Exactly solvable pieces for the SU(4) Heisenberg model on the bilayer Cairo pentagonal lattice, J = (3/4, 1/3, 1/2, 1)

SU(4) spins, each with four colours, sit on the infinite bilayer Cairo pentagonal lattice. Its 2D cell has twelve sites (A1 to A4, B1 to B8), and B7(0,−1) is B7 shifted by (0,−1) cells. Each cell's 26 bonds form four symmetry classes:
class 1, J₁ = 3/4: A1–B1, A1–B2, A1–B3, A1–B7(0,−1), A2–B4, A2–B5(0,1), A2–B6, A2–B8(1,0), A3–B1(1,0), A3–B2, A3–B3(1,1), A3–B7, A4–B4, A4–B5(−1,0), A4–B6(0,−1), A4–B8 (in a layer, making separate nets)
class 2, J₂ = 1/3: B1–B7, B2–B3(1,0), B4–B5, B6–B8 (in a layer, making dimers)
class 3, J₃ = 1/2: A1–A4, A2–A3 (rungs, making dimers)
class 4, J₄ = 1: B1–B8, B2–B4, B3–B5(−1,0), B6–B7 (rungs, making dimers)
H = Σ J Pᵢⱼ counts each bond once, and Pᵢⱼ swaps two sites' colours. Bound the ground-state energy per site, e.

Decimal bounds are rounded outwards (lower ones down, upper ones up). Gaps and percentages come from the printed numbers.

Let pₖ be the mean of ⟨P⟩ over class k. The classes have 4/3, 1/3, 1/6 and 1/3 bonds per site, so e = p₁ + (1/9)p₂ + (1/12)p₃ + (1/3)p₄. An operator inequality on a small piece, averaged over its symmetry copies, constrains p₁, p₂, p₃ and p₄ in any state. Minimizing e under such constraints gives a lower bound. A piece's sites are numbered as listed. The sum C of all swaps within a set equals Σ (column − row) over the boxes of its Young diagram, which has at most four rows, and subsets' diagrams combine by the Littlewood–Richardson rule. Diagrams are given by row lengths, in the order of the C terms.

Single bonds allow −1 ≤ p₁, p₂, p₃, p₄ ≤ 1, so e ≥ −55/36, with the optimum p = (−1, −1, −1, −1).

Stars.
(a) On the four-arm star {A1, B1, B2, B3, B7(0,−1)}, P₁₂+P₁₃+P₁₄+P₁₅ = C(1…5) − C(2…5) has minimum −3, at [2,1³] [2,1,1] (C = −5, −2), and next −2, for example at [2,2,1] [2,2] (C = −2, 0). Its four bonds of class 1 give 4p₁ ≥ −3, which the last optimum's −4 violates.
(b) The four-arm star {B1, A1, B7, B8, A3(−1,0)} has the levels of (a). Its bonds 1–2, 1–5 (class 1), 1–3 (class 2) and 1–4 (class 4) give 2p₁ + p₂ + p₄ ≥ −3, which the last optimum's −4 violates.
(c) On the five-arm star {A1, A4, B1, B2, B3, B7(0,−1)}, P₁₂+P₁₃+P₁₄+P₁₅+P₁₆ = C(1…6) − C(2…6) has minimum −3, at [2,2,1,1] [2,2,1] (C = −5, −2) and [3,1³] [3,1,1] (C = −3, 0), and next −2, for example at [3,2,1] [3,2] (C = 0, 2). Its bonds 1–3, 1–4, 1–5, 1–6 (class 1) and 1–2 (class 3) give 4p₁ + p₃ ≥ −3, which the last optimum's −5 violates.
By p₄ ≥ −1, (a), (b) and (c), e = (2/9)p₄ + (1/9)(4p₁) + (1/9)(2p₁ + p₂ + p₄) + (1/12)(4p₁ + p₃) ≥ −2/9 − 1/3 − 1/3 − 1/4 = −41/36, now at p = (−3/4, −1/2, 0, −1).

Complete multipartite pieces gain nothing, as p = (−3/4, −1/2, 0, −1) still satisfies both inequalities kept for these pieces: 2p₁ + p₃ + p₄ ≥ −4, from equal weights on the square {A1, B4, A4, B2} (opposite corners first); and 2p₂ + 2p₄ ≥ −4, from equal weights on the square {B1, B6, B7, B8} (opposite corners first).

Trial states give upper bounds.
A group of n sites, antisymmetrized in n colours, has P = −1 inside. Between groups of n and m sites with s colours in common, ⟨P⟩ = s/(nm).
Colour {A1, B3, B5(−1,0)} with 1,2,3, {A2, B6, B7} with 2,3,4, {A3, B2, B4} with 1,2,4 and {A4, B1, B8} with 1,3,4, and repeat in every cell. Then p₁ = (4 × (−1) + 12 × 2/9)/16 = −1/12, p₂ = 2/9, p₃ = 2/9 and p₄ = −1, so e ≤ −121/324 < −0.3734.
Colour {A1, A4, B3, B5(−1,0)} with 1,2,3,4, {A2, A3, B2, B4} with 1,2,3,4 and {B1, B6, B7, B8} with 1,2,3,4, and repeat in every cell. Then p₁ = (4 × (−1) + 12 × 1/4)/16 = −1/16, p₂ = (2 × (−1) + 2 × 1/4)/4 = −3/8, p₃ = −1 and p₄ = −1, so e ≤ −25/48 < −0.5208.
Random colours have e = 55/144, and the second state gains 65/72 on that.

Each row keeps the pieces above it, except in the last column. Gaps run from the exact fractions above to the −25/48 of the second state, relative to that gain.
pieces added | inequalities kept for these pieces (the strongest for each left side) | e ≥ | gap | e ≥ from these and single bonds
single bonds | 8 | −1.5278 | 112% | −1.5278
stars | 12 | −1.1389 | 68% | −1.1389
complete multipartite pieces | 2 | −1.1389 | 68% | −1.5278
Of the inequalities kept in all rows together, nine aren't printed above, as no bound in the table needs them.

So −1.1389 ≤ e ≤ −0.5208. The second state leaves slack 0 in p₄ ≥ −1, 11/4 in (a), 3/2 in (b) and 7/4 in (c). Multiplied by 2/9, 1/9, 1/9 and 1/12, that is 0%, 49%, 27% and 24% of the gap of 89/144. With e ≤ −25/48, single bonds and the lettered inequalities force −0.750 ≤ p₁ ≤ 0.007.

Varying J₃ alone needs no new inequality. The bound is then a broken line:
J₃ | optimal p | e ≥
0 to 7/6 | (−3/4, −1/2, 0, −1) | −41/36
7/6 to 2 | (−1/2, −1, −1, −1) | −17/18 − (1/6)J₃